A local average in the hard-core lattice gas on a two-dimensional net with coordination 3 and 4

The infinite net has sites A, B, C and D in each cell (x,y). The bonds are A–B, A–D, A–D(0,−1), B–B(0,1), B–C(−1,0), C–C(0,1), C–D and their translates, where a bare letter means cell 0. Each site holds n = 0 or 1 particles. The Boltzmann weight has a factor (1 − nᵢnⱼ) for each bond. Bound ⟨nᵢ⟩ on site A, averaged over the lattice's symmetries, in any periodic Gibbs state.

Bounds are rounded outwards (lower ones down, upper ones up), and the gaps between them come from the printed numbers.

Averaging over lattice symmetries keeps a state Gibbs. In a Gibbs state any finite set of free sites has Boltzmann probabilities given its boundary (the Dobrushin–Lanford–Ruelle equations), but the boundary's distribution is unknown. So any quantity's average lies between its least and greatest conditional mean, and terms that average to zero by symmetry may be added to it first. The tables give these conditional means, with one boundary state for each distinct row of means, and in each ⟨X⟩ is the wanted average. Boundary states that break an exclusion, or leave the free sites no allowed state, cannot occur and are left out.

Let site 0 = A be free, with the boundary 1 = B, 2 = D, 3 = D(0,−1). Take X = n₀ and Y = (n₂ + n₃)/2. By symmetry ⟨X⟩ = ⟨Y⟩.
boundary | odds 0:1 | X | Y | X − (X − Y) | X − (1/3)(X − Y)
000 | 1:1 | 1/2 | 0 | 0 | 1/3
001 | 1:0 | 0 | 1/2 | 0.500 | 0.167
011 | 1:0 | 0 | 1 | 1.000 | 1/3
100 | 1:0 | 0 | 0 | 0 | 0
X − (X − Y) is least at 000 and 100, so ⟨X⟩ ≥ 0. X − (1/3)(X − Y) is greatest at 000 and 011, so ⟨X⟩ ≤ 1/3.

Let sites 0 = A and 1 = B be free, with the boundary 2 = D, 3 = D(0,−1), 4 = B(0,1), 5 = B(0,−1), 6 = C(−1,0). Take X = n₀, Y = (n₂ + n₃)/2, V = n₁ and W = (n₄ + n₅ + n₆)/3. By symmetry ⟨X⟩ = ⟨Y⟩ and ⟨V⟩ = ⟨W⟩.
boundary | odds 00:01:10 | X | Y | V | W | X − (2/5)(X − Y) | X − (5/22)(X − Y) + (5/26)(V − W)
00000 | 1:1:1 | 1/3 | 0 | 1/3 | 0 | 1/5 | 0.322
00001 | 1:0:1 | 1/2 | 0 | 0 | 1/3 | 0.300 | 0.322
00011 | 1:0:1 | 1/2 | 0 | 0 | 2/3 | 0.300 | 0.258
00111 | 1:0:1 | 1/2 | 0 | 0 | 1 | 0.300 | 0.194
01000 | 1:1:0 | 0 | 1/2 | 1/2 | 0 | 1/5 | 0.210
01001 | 1:0:0 | 0 | 1/2 | 0 | 1/3 | 1/5 | 0.050
01011 | 1:0:0 | 0 | 1/2 | 0 | 2/3 | 1/5 | −0.015
01111 | 1:0:0 | 0 | 1/2 | 0 | 1 | 1/5 | −0.079
11000 | 1:1:0 | 0 | 1 | 1/2 | 0 | 0.400 | 185/572
11001 | 1:0:0 | 0 | 1 | 0 | 1/3 | 0.400 | 0.163
11011 | 1:0:0 | 0 | 1 | 0 | 2/3 | 0.400 | 0.099
11111 | 1:0:0 | 0 | 1 | 0 | 1 | 0.400 | 0.035
X − (2/5)(X − Y) is least at 00000, 01000 and three other rows, so ⟨X⟩ ≥ 1/5. X − (5/22)(X − Y) + (5/26)(V − W) is greatest at 11000, so ⟨X⟩ ≤ 185/572.

Let sites 0 = D(0,−1) and 1 = A be free, with the boundary 2 = A(0,−1), 3 = C(0,−1), 4 = B, 5 = D. Take X = (n₀ + n₁)/2 and Y = (n₂ + n₅)/2. By symmetry ⟨X⟩ = ⟨Y⟩.
boundary | odds 00:01:10 | X | Y | X − (X − Y) | X − (1/7)(X − Y)
0000 | 1:1:1 | 1/3 | 0 | 0 | 2/7
0001 | 1:0:1 | 1/4 | 1/2 | 0.500 | 2/7
0010 | 1:0:1 | 1/4 | 0 | 0 | 0.214
0101 | 1:0:0 | 0 | 1/2 | 0.500 | 0.071
0110 | 1:0:0 | 0 | 0 | 0 | 0
1001 | 1:0:0 | 0 | 1 | 1.000 | 0.143
X − (X − Y) is least at 0000, 0010 and 0110, so ⟨X⟩ ≥ 0. X − (1/7)(X − Y) is greatest at 0000 and 0001, so ⟨X⟩ ≤ 2/7.

Using every such identity gives a linear program for the boundary states' probabilities. Each row below adds one set of free sites, which replaces any that it contains. Gaps are relative to |⟨nᵢ⟩|, which is 0.244 at the last row's midpoint.
region added | unknowns | ⟨nᵢ⟩ ≥ | ⟨nᵢ⟩ ≤ | gap | time
each single site | 18 | 0.166 | 0.334 | 69% | 0.02 s
D(0,−1), A | 22 | 0.166 | 0.276 | 45% | 0.01 s
A, B | 30 | 0.200 | 0.261 | 25% | 0.01 s
C(−1,0), B | 44 | 0.200 | 0.259 | 24% | 0.02 s
A, D, A(0,1) | 48 | 0.224 | 0.256 | 13% | 0.03 s
D(0,−1), A, B | 76 | 0.233 | 0.254 | 8.6% | 0.04 s
D(0,−1), A, D, A(0,1) | 83 | 0.233 | 0.251 | 7.4% | 0.04 s
A, D, A(0,1), D(0,1), A(0,2) | 95 | 0.235 | 0.251 | 6.6% | 0.05 s
A, D, A(0,1), B(0,1), D(0,1), A(0,2) | 66 | 0.236 | 0.251 | 6.1% | 0.03 s
D(0,−1), A, D, A(0,1), B(0,1), D(0,1), A(0,2) | 174 | 0.237 | 0.250 | 5.3% | 0.1 s

In row 10, the range is [0.130, 0.401] from one region and its own symmetries alone, [0.225, 0.255] with identities between single sites and [0.235, 0.250] with those between pairs. With an added weight w^(nᵢ) for each site, row 10 gives [0.221, 0.232] at w = 4/5, [0.227, 0.239] at w = 7/8, [0.245, 0.261] at w = 8/7 and [0.251, 0.268] at w = 5/4.